An off-centre donor in a flat parabolic dot and a perpendicular magnetic field

The confinement has ω_x = 2 and ω_y = 2, and B = 4 lies along z. In effective atomic units and without spin, H = ½(p + A)² + 2(x − 1)² + 2y² − 1/r, with A = (−2y, 2x). Enclose E, the lowest level, in the 2D continuum.

Bounds, including intermediate ones, are rounded outwards (lower ones down, upper ones up). Gaps and percentages come from the printed numbers.

Expanded, H = H₀ − 1/r with H₀ = ½p² + 4r² − 4x + 2L_z + 2. Its normal modes have Ω⁴ − 24Ω² + 16 = 0, or Ω = 0.8284 and 4.828. So its spectrum starts at E₀ ≈ 2.828.

By the diamagnetic inequality, 0.41(p + A)² − 1/r ≥ −2/0.82. The rest of H is at least 0.921, so E ≥ −1.519. Giving 0.16p² to the attraction puts its level n = 1/2 at −2/0.32. Then H₀ − 0.16p² has Ω⁴ − 18.88Ω² + 2.0736 = 0, or Ω = 0.3324 and 4.332; and a classical minimum of −16/9, so it's at least 0.554. Together, E ≥ −5.696. From above, the trial function e^(−λr) with n, m = 1/2, 0 has ⟨H⟩ = 0.5λ² − 2λ + 2 + 6/λ², and λ = 2.6 gives E ≤ 1.068.

To prove E ≥ ε, show that H − ε has no negative eigenvalue. For a share t of the kinetic energy, write H − ε = [t(p² + λ²)/2 − 1/r] + W. The bracket is diagonal in the Sturmians, which are Coulomb functions with the common exponent λ and ⟨1/r⟩ = 1. Its entries are tλn − 1, with n = radial nodes + |m| + ½, so only the first few are negative. If W ≥ 0, then W ≥ WP(PWP)⁻¹PW for any projector P (Aronszajn), and with P on a few Sturmians that leaves a finite matrix. For one function φ, with w = ⟨s, Wφ⟩ on each Sturmian s, the determinant changes sign, so that one negative eigenvalue is lifted, if ⟨φ, Wφ⟩ + Σw²/(tλn − 1) < 0. Sturmians left out of a table have w = 0.

Take t = 0.26, λ = 3.5 and ε = −0.6. Then H₀ − 0.13p² has Ω⁴ − 19.84Ω² + 3.6864 = 0, or Ω = 0.4331 and 4.433; and a classical minimum of −13/12, so it's at least 1.3497. That is at least ε + tλ²/2 = 0.9925, so W ≥ 0. For the single Sturmian φ with n, m = 1/2, 0, which L_z annihilates,
  Wφ = [1.295/r − 3.525 + 4r² − 4x]φ.
The table has each operator's element between s and φ at λ = 1. By scaling, w is their sum with the weights −3.525/3.5 ≈ −1.0071, 4/3.5³ ≈ 0.093294 and −4/3.5² ≈ −0.32653, plus 1.295 for s = φ.
s (n, m) | overlap | r² | x | w | tλn − 1 | w²/(tλn − 1)
1/2, 0 | 1/2 | 3/4 | 0 | 0.8614 | −0.545 | −1.361
3/2, 0 | −1/2 | −9/4 | 0 | 0.2936 | 0.365 | 0.2362
3/2, 1 | 0 | 0 | 3√2/8 | −0.1732 | 0.365 | 0.08219
3/2, −1 | 0 | 0 | 3√2/8 | −0.1732 | 0.365 | 0.08219
5/2, 0 | 0 | 9/4 | 0 | 0.2099 | 1.275 | 0.03456
5/2, 1 | 0 | 0 | −√6/8 | 0.09998 | 1.275 | 0.0078
5/2, −1 | 0 | 0 | −√6/8 | 0.09998 | 1.275 | 0.0078
7/2, 0 | 0 | −3/4 | 0 | −0.06997 | 2.185 | 0.0022
The last column and ⟨φ, Wφ⟩ = 0.8614 add up to −0.047 < 0. That lifts the bracket's only negative entry, so E ≥ −0.6.

A mixture φ = Σ c·s does better, at t = 0.2, λ = 4 and ε = 0.19. Then H₀ − 0.1p² has Ω⁴ − 20.8Ω² + 5.76 = 0, or Ω = 0.52982 and 4.5298; and a classical minimum of −2/3, so it's at least 1.8631. That covers ε + tλ²/2 = 1.79. With ⟨X⟩ for ⟨s, Xφ⟩ at λ = 4,
  w = ⟨s, Wφ⟩ = 3.2·n·c − 6.19⟨1⟩ + 4⟨r²⟩ − 4⟨x⟩ + 2⟨L_z⟩.
s (n, m) | c | ⟨1⟩ | ⟨r²⟩ | ⟨x⟩ | ⟨L_z⟩ | w | tλn − 1 | w²/(tλn − 1)
1/2, 0 | 15 | 2.250 | 0.2813 | 0.06629 | 0 | 10.93 | −0.6 | −199.1
3/2, 0 | −3 | −3.000 | −0.9844 | −0.1989 | 0 | 1.028 | 0.2 | 5.284
3/2, 1 | 1 | 0.3750 | 0.1172 | 0.7955 | 0.3750 | 0.5156 | 0.2 | 1.3
3/2, −1 | 1 | 0.3750 | 0.1172 | 0.7955 | −0.3750 | −0.9845 | 0.2 | 4.846
5/2, 0 | 0 | 0.750000 | 1.26563 | 0.198874 | 0 | −0.3755 | 1 | 0.14
5/2, 1 | 0 | −0.2165 | −0.2030 | −0.6889 | −0.2165 | 2.851 | 1 | 8.128
5/2, −1 | 0 | −0.2165 | −0.2030 | −0.6889 | 0.2165 | 3.717 | 1 | 13.82
5/2, 2 | 0 | 0 | 0 | 0.1353 | 0 | −0.5412 | 1 | 0.29
5/2, −2 | 0 | 0 | 0 | 0.1353 | 0 | −0.5412 | 1 | 0.29
7/2, 0 | 0 | 0 | −0.7031 | −0.06629 | 0 | −2.547 | 1.8 | 3.604
7/2, 1 | 0 | 0 | 0.143525 | 0.162380 | 0 | −0.07542 | 1.8 | 0.0032
7/2, −1 | 0 | 0 | 0.143525 | 0.162380 | 0 | −0.07542 | 1.8 | 0.0032
7/2, 2 | 0 | 0 | 0 | −0.06052 | 0 | 0.2421 | 1.8 | 0.033
7/2, −2 | 0 | 0 | 0 | −0.06052 | 0 | 0.2421 | 1.8 | 0.033
9/2, 0 | 0 | 0 | 0.1406 | 0 | 0 | 0.5624 | 2.6 | 0.12
9/2, 1 | 0 | 0 | −0.03706 | 0 | 0 | −0.1482 | 2.6 | 0.0084
9/2, −1 | 0 | 0 | −0.03706 | 0 | 0 | −0.1482 | 2.6 | 0.0084
Here Σ cw = 160.4 and the last column sums to −161.2. Their total is negative, so E ≥ 0.19.

Now P takes all Sturmians with n ≤ N. The upper bound is Rayleigh–Ritz's in the same shells, with its own λ, and both are checked in interval arithmetic.
N | functions | λ | t | lower | upper | gap/binding | seconds, given λ
1/2 | 1 | 3.5 | 0.27 | −0.42 | 1.07 | 0.66 | 0.01
3/2 | 4 | 4 | 0.2 | 0.24 | 0.71 | 0.21 | 0.02
5/2 | 9 | 4 | 0.18 | 0.463 | 0.599 | 0.060 | 0.02
9/2 | 25 | 4 | 0.18 | 0.549 | 0.5633 | 0.0063 | 0.02
13/2 | 49 | 5 | 0.135 | 0.5581 | 0.55954 | 6.3e-4 | 0.06
19/2 | 100 | 6 | 0.103 | 0.559175 | 0.5592101 | 1.5e-5 | 0.1
27/2 | 196 | 8 | 0.06351 | 0.55920320 | 0.55920344 | 1.1e-7 | 0.5
With E₀ ≈ 2.828427125, the binding energy obeys 2.26922368 ≤ E₀ − E ≤ 2.26922393, and relative gaps use its lower end. The earlier lower bounds fall short of the best upper one by 92% (diamagnetic inequality), 276% (shared kinetic energy), 51% (one-function projection) and 16% (mixture).

Perturbation theory from −2 adds 3.5 at first order, and −159/64 (|m| = 0) and −1.3125 (|m| = 1) at second order. Its total, −2.30, is below the best lower bound by 126% of the binding energy.

Keeping only the lowest angular momenta, at N = 19/2 and the same λ, with t searched afresh:
max abs(m) | its weight in ψ at N = 27/2 (uncertified) | lower | upper
0 | 0.8723 | −0.06 | 0.94
1 | 0.1076 | 0.511 | 0.612
2 | 0.0164 | 0.5542 | 0.571
3 | 0.0030 | 0.55850 | 0.5617
4 | 5.6e-4 | 0.55908 | 0.55971

The best Ritz function's moments (uncertified), with the first trial's in brackets, are ⟨1/r⟩ ≈ 4.27 (5.20), ⟨x²⟩ ≈ 0.190 (0.111), ⟨y²⟩ ≈ 0.0995 (0.111), ⟨x⟩ ≈ 0.229 (0) and ⟨L_z⟩ ≈ −0.123 (0).

Varying B:
B | E₀ | binding at least | at most
1.4 | 2.119 | 2.0200 | 2.0202
2.8 | 2.441 | 2.1324 | 2.1326
4 | 2.828 | 2.2692 | 2.2693
5.6 | 3.441 | 2.4863 | 2.4865

The lowest level of H + gx is concave in g, and its slope is the mean ⟨x⟩. So the chords between lower bounds at ±g and E ≤ 0.55920344 enclose that mean.
g | lower at g | lower at −g | mean ≥ | ≤
1 | 0.74150865 | 0.24911630 | 0.18 | 0.32
0.1 | 0.58157178 | 0.53568058 | 0.223 | 0.236
0.01 | 0.56149053 | 0.55690415 | 0.2287 | 0.2300